Spectral gap of wires joined as a complete graph K₅

The wires are AB, AC, AE, BE, CD, CE of length 1; AD, BC, BD, DE of length 2. The Hamiltonian is −d²/dx², with ψ continuous and outgoing slopes that add up to zero at each vertex, so λ₁ = 0. Bound the gap λ₂. Which wire's length matters most?

Bounds are rounded outwards (lower ones down, upper ones up). Percentages and ratios come from the printed bounds.

The closed walk AEDCEBDACBA uses every wire once, so the graph can be cut open into a ring of length 14: λ₂ ≥ π²/49 ≥ 0.201.

From above, take ψ linear on each wire, with A = −3, B = −6, C = −1, D = 11, E = −3.

wire | ℓ | ∫ψ′² | ∫ψ | ∫ψ²
AB | 1 | 9 | −9/2 | 21
AC | 1 | 4 | −2 | 13/3
AD | 2 | 98 | 8 | 194/3
AE | 1 | 0 | −3 | 9
BC | 2 | 25/2 | −7 | 86/3
BD | 2 | 289/2 | 5 | 182/3
BE | 1 | 9 | −9/2 | 21
CD | 1 | 144 | 5 | 37
CE | 1 | 4 | −2 | 13/3
DE | 2 | 98 | 8 | 194/3
all | 14 | 523 | 3 | 946/3

With its mean removed, λ₂ ≤ 523/(946/3 − 3²/14) = 21966/13217 ≤ 1.662.

On all such functions, ∫ψ′² − 1.5∫ψ² has the diagonal (1, 0, 1, −1, 1) and the off-diagonals −1.25 for ℓ = 1 and −1 for ℓ = 2. Of its pivots 1.00, −1.56, 3.64, 0.851, 1.88, one is negative, so these functions' gap exceeds 1.5. The rest of a general ψ vanishes at the vertices, adds its energy without a cross term, and costs at least π²/4. By Cauchy–Schwarz, 1/λ₂ ≤ 1/1.5 + 4/π², so λ₂ ≥ 0.9328. Dividing the wires into equal elements, the same two arguments give:

length | nodes | lower | upper | width/upper | time
1 | 9 | 1.19 | 1.37 | 13% | 2 ms
1/2 | 23 | 1.226 | 1.266 | 3.2% | 2 ms
1/4 | 51 | 1.2321 | 1.2419 | 0.79% | 4 ms
1/8 | 107 | 1.2334 | 1.2360 | 0.21% | 10 ms

On a wire of length ℓ, a solution of energy k² is fixed by its end values, which allows an exact count. The number of levels below k² is Σ⌊kℓ/π⌋ plus the number of negative Gaussian pivots of the vertex matrix with diagonal Σ cot kℓ and off-diagonals −1/sin kℓ.

Here every kℓ is below π, so only the pivots count.

k | pivots, A to E | count
1.1108 | 0.725, −2.25, 2.94, 0.095, 0.0059 | 1
1.1109 | 0.724, −2.25, 2.94, 0.093, −0.026 | 2

The count alone gives 1.23387 ≤ λ₂ ≤ 1.23410, and its lower bound is 6.1 times the first one.

Shortening a wire cannot lower λ₂. Here each in turn loses a length of 1/2.

wire | trial ψ at its vertices | new λ₂ ≥ | new λ₂ ≤ | change of midpoint
BD | −6, 11 | 1.3370 | 1.3371 | +8.4%
AD | −3, 11 | 1.3387 | 1.3388 | +8.5%
DE | 11, −3 | 1.3387 | 1.3388 | +8.5%
CD | −1, 11 | 1.4027 | 1.4028 | +14%
BC | −6, −1 | 1.3403 | 1.3404 | +8.6%
AB | −3, −6 | 1.2771 | 1.2772 | +3.5%
BE | −6, −3 | 1.2771 | 1.2772 | +3.5%
AC | −3, −1 | 1.2428 | 1.2429 | +0.72%
CE | −1, −3 | 1.2428 | 1.2429 | +0.72%
AE | −3, −3 | 1.2379 | 1.2380 | +0.32%

Among these, the largest rise is 14%, for CD.